Bounds on the spin states of a triangle of two-orbital ions with three electrons

The cluster has six orbitals and three electrons, with model parameters in eV:
- ions A, B and C: orbitals a and b at ε = 0, with a raised by 1; U = 1.5, J = 0.3
Each atom has Σ εᵢnᵢ + U Σ nᵢ↑nᵢ↓, plus Kanamori's (U − 5J/2)nᵢnⱼ − 2J Sᵢ·Sⱼ + J(c†ᵢ↑c†ᵢ↓cⱼ↓cⱼ↑ + h.c.) for each pair of its orbitals. The hopping −t Σσ (c†ᵢσ cⱼσ + h.c.) has t = 1.4 for A(a)–B(a), B(a)–C(a) and A(a)–C(a); t = 0.35 for A(b)–B(b), B(b)–C(b) and A(b)–C(b).

E(S) is this finite model's lowest energy with total spin S. Which spin is lowest, and how much of the Hilbert space does a proof need?

Bounds are rounded outwards (lower ones down, upper ones up, after a tiny safety margin that can shift even round values). Differences and percentages come from the printed numbers.

Write n(s) for an atom with n electrons and spin s. The atomic multiplets used below are
- A, B and C: 0(0) at 0; 1(1/2) at 0 and 1; 2(0) at 1.456, 2.2 and 3.544; 2(1) at 1.6; 3(1/2) at 5

Sort the states of spin S into classes by the multiplet on each atom, merging classes that differ by a symmetry of the bond pattern. If a state's parts have lengths xₖ, then ⟨H⟩ ≥ Σ fₖxₖ² − 2Σ τₖₗxₖxₗ, where fₖ is class k's atomic energy and τₖₗ, for l < k, is the norm of the hopping between two classes. So this comparison matrix's lowest eigenvalue bounds E(S) from below. H also conserves the parity of the electron count in each of {A(a), B(a), C(a)} and {A(b), B(b), C(b)}, so each parity sector can have its own matrix, and E(S) is at least the least of their bounds. Numerically a lowest state lies in (even, odd) for S = 1/2 and (odd, even) for S = 3/2. There the matrix has seven classes for S = 1/2 and three classes for S = 3/2. Hopping within a class lowers f by the amount shown.

class | A B C | f | τ to earlier rows, S = 1/2 | τ to earlier rows, S = 3/2 | x² at the bound, S = 1/2 | true weight
1 | 1(1/2) 1(1/2) 1(1/2) | 0 | – | no such state | 0.001 | <10⁻⁵
2 | 1(1/2) 1(1/2) 1(1/2) | 1 | no such state | – | – | –
3 | 2(0) 1(1/2) 0(0) | 1.456 | 0.848 to 1, 0.600 within | no such state | 0.011 | 0.008
4 | 2(1) 1(1/2) 0(0) | 1.6 | no such state | 2.27 to 2, 1.60 within | – | –
5 | 1(1/2) 1(1/2) 1(1/2) | 2 | 0.407 to 3 | no such state | 0.304 | 0.290
6 | 2(1) 1(1/2) 0(0) | 2.6 | 0.249 to 3, 2.14 to 5, 1.57 within | no such state | 0.304 | 0.351
7 | 1(1/2) 1(1/2) 1(1/2) | 3 | no such state | – | – | –
8 | 2(0) 1(1/2) 0(0) | 3.2 | 0.144 to 3, 2.01 to 5, 0.303 to 6, 1.50 within | no such state | 0.141 | 0.093
9 | 2(0) 1(1/2) 0(0) | 3.544 | 0.124 to 1, 0.0503 to 3, 2.77 to 5, 1.70 to 6, 0.979 to 8, 0.354 within | no such state | 0.182 | 0.196
10 | 3(1/2) 0(0) 0(0) | 5 | 0.0719 to 3, 2.42 to 6, 1.40 to 8, 0.490 to 9 | no such state | 0.057 | 0.062

With their entries unrounded, the matrices' lowest eigenvalues are at least −3.734 and −1.826. Next, keep all states below a cut in f. Alone they give an upper bound. Keeping their coupling to the rest, whose own block is replaced by floors from its comparison matrix, gives a lower bound. For S = 1/2 the cuts keep 2 and 44 of 70 states. The last row is a verified diagonalization, and the others took 0.1 s in all.

method | E(1/2) | E(3/2)
classes by charge alone | ≥ −4.374 | ≥ −2.271
classes by multiplet | ≥ −3.734 | ≥ −1.826
classes by multiplet and parity | ≥ −3.734 | ≥ −1.826
cut at 1 eV | [−3.734, 0.001] | [−1.826, 0.001]
cut at 3 eV | [−3.452, −2.234] | [−1.768, −1.767]
all states | [−3.4031, −3.4030] | [−1.7679, −1.7678]

For S = 1/2 the multiplet bound in the sector shown misses the last row's upper end by 0.331 eV, or 9.7% of |E(1/2)|, which measures the gain from hopping. Making the true state's couplings between classes all negative changes nothing, so the slack comes from its parts not attaining the norms and floors. The ground state is a doublet, and the quartet is 1635.1 to 1635.3 meV higher. Given its upper bound, the rows down to classes by charge alone already exclude the other spin shown.

With every hopping scaled, the bound by multiplet and parity and a numerical eigenvector give these brackets.

factor | E(1/2) | E(3/2) | width/|E(1/2)|
0.25 | [−0.0346, −0.0308] | [−0.00001, 0.00001] | 12%
0.5 | [−0.716, −0.441] | [−0.240, −0.211] | 62%
1.5 | [−7.011, −6.521] | [−3.424, −3.336] | 7.5%
2 | [−10.303, −9.654] | [−5.025, −4.908] | 6.7%